Thermal correlation of the spin-½ XY antiferromagnet on the bilayer honeycomb lattice at T = 10

The infinite bilayer honeycomb lattice has sites A, B, C and D in each cell (x,y). The bonds are A–B, A–C, A–C(−1,0), A–C(0,−1), B–D, B–D(−1,0), B–D(0,−1), C–D and their translates, where a bare letter means cell 0. Each site has Pauli matrices X, Y, Z, and H is the sum of XᵢXⱼ + YᵢYⱼ over bonds. Bound ⟨X₁X₂⟩, where spin 1 is on A and spin 2 is on B, in any equilibrium state at temperature T = 10 that has all of H's symmetries.

Bounds are rounded outwards (lower ones down, upper ones up), unless marked "about". Gaps come from the printed numbers.

In equilibrium no local operator a can lower the free energy, which gives the energy–entropy balance ⟨a†[H,a]⟩/T ≥ ⟨a†a⟩ ln(⟨a†a⟩/⟨aa†⟩). The right side is convex, and so at least its tangent (1 + t)⟨a†a⟩ − c⟨aa†⟩ whenever c ≥ eᵗ.

Number the nearby sites 3 = C, 4 = C(−1,0), 5 = C(0,−1), 6 = D, 7 = D(−1,0), 8 = D(0,−1). Then [H, X₁] = −2iZ₁Y₂ − 2iZ₁Y₃ − 2iZ₁Y₄ − 2iZ₁Y₅ and [H, Z₁] = −2iY₁X₂ + 2iX₁Y₂ − 2iY₁X₃ + 2iX₁Y₃ − 2iY₁X₄ + 2iX₁Y₄ − 2iY₁X₅ + 2iX₁Y₅, and so on. Symmetry, with complex conjugation, reduces the averages needed below to m₁ = ⟨X₁X₂⟩, m₂ = ⟨Z₁Z₂⟩, m₃ = ⟨X₁X₃⟩ and m₄ = ⟨X₂X₃⟩. Each inequality is scaled to whole numbers.

For a lower bound:
a = X₂ − X₁ − iY₁Z₂ + iZ₁Y₂ has ⟨a†a⟩ = 4 − 8m₁ − 4m₂, ⟨aa†⟩ = 4 + 4m₂ and ⟨a†[H,a]⟩ = 8 − 16m₁ − 8m₂ − 48m₃ + 48m₄, and with t = 1, c = 11/4 gives 19 + 72m₁ + 91m₂ − 24m₃ + 24m₄ ≥ 0.
a = Z₂ − iX₁Y₂ + iY₁X₂ − Z₁ has ⟨a†a⟩ = 4 − 8m₁ − 4m₂, ⟨aa†⟩ = 4 + 8m₁ − 4m₂ and ⟨a†[H,a]⟩ = 16 − 32m₁ − 16m₂ − 48m₃ + 48m₄, and with t = 3/2, c = 9/2 gives 2 + 11m₁ − 2m₂ − m₃ + m₄ ≥ 0.
The positive operator (1 − X₂X₃)(1 + X₁X₃) gives 1 − m₁ + m₃ − m₄ ≥ 0.
Added with weights 1, 44, 67, these make 174 + 489m₁ + 3m₂ − m₃ + m₄ ≥ 0. As no m exceeds 1 in size, m₁ ≥ −179/489, about −0.366.

For an upper bound:
a = Z₂ + iX₁Y₂ − iY₁X₂ − Z₁ has ⟨a†a⟩ = 4 + 8m₁ − 4m₂, ⟨aa†⟩ = 4 − 8m₁ − 4m₂ and ⟨a†[H,a]⟩ = −16 − 32m₁ + 16m₂ − 48m₃ − 48m₄, and with t = 1/2, c = 5/3 gives −7 − 214m₁ + 7m₂ − 36m₃ − 36m₄ ≥ 0.
a = Z₂ + iX₁Y₂ − iY₁X₂ − Z₁, again, with t = 1, c = 11/4 gives 7 − 206m₁ − 7m₂ − 24m₃ − 24m₄ ≥ 0.
The positive operator (1 + X₂X₃)(1 + X₁X₃) gives 1 + m₁ + m₃ + m₄ ≥ 0.
Added with weights 1, 1, 55, these make 55 − 365m₁ − 5m₃ − 5m₄ ≥ 0. As no m exceeds 1 in size, m₁ ≤ 13/73, about 0.178.

Imposing this for every a on k connected sites, at 12 equally spaced t up to ±0.6875, with stationarity and positive density matrices on k + 1 sites, is a semidefinite program. Gaps are relative to the size of a 14-site cluster's uncertified −0.10.
k | shapes of k sites | unknown averages | m₁ ≥ | m₁ ≤ | gap | time
1 | 1 | 4 | −1.000 | 1.000 | 2000% | 0.1 s
2 | 2 | 8 | −0.185 | −0.008 | 177% | 0.2 s
3 | 2 | 73 | −0.152 | −0.042 | 110% | 1 s

At k = 3, the range is [−0.944, 0.944] without the balance inequalities, [−0.515, −0.010] with only the negative t, [−0.153, −0.036] with only the positive t, and [−0.155, −0.041] with four t up to ±0.5625. Leaving out stationarity changes neither end by as much as 0.001. At other temperatures, with the t spaced to suit, it is [−0.028, −0.022] at T = 40, [−0.061, −0.038] at T = 20, [−0.415, 0.037] at T = 5 and [−0.718, 0.252] at T = 5/2.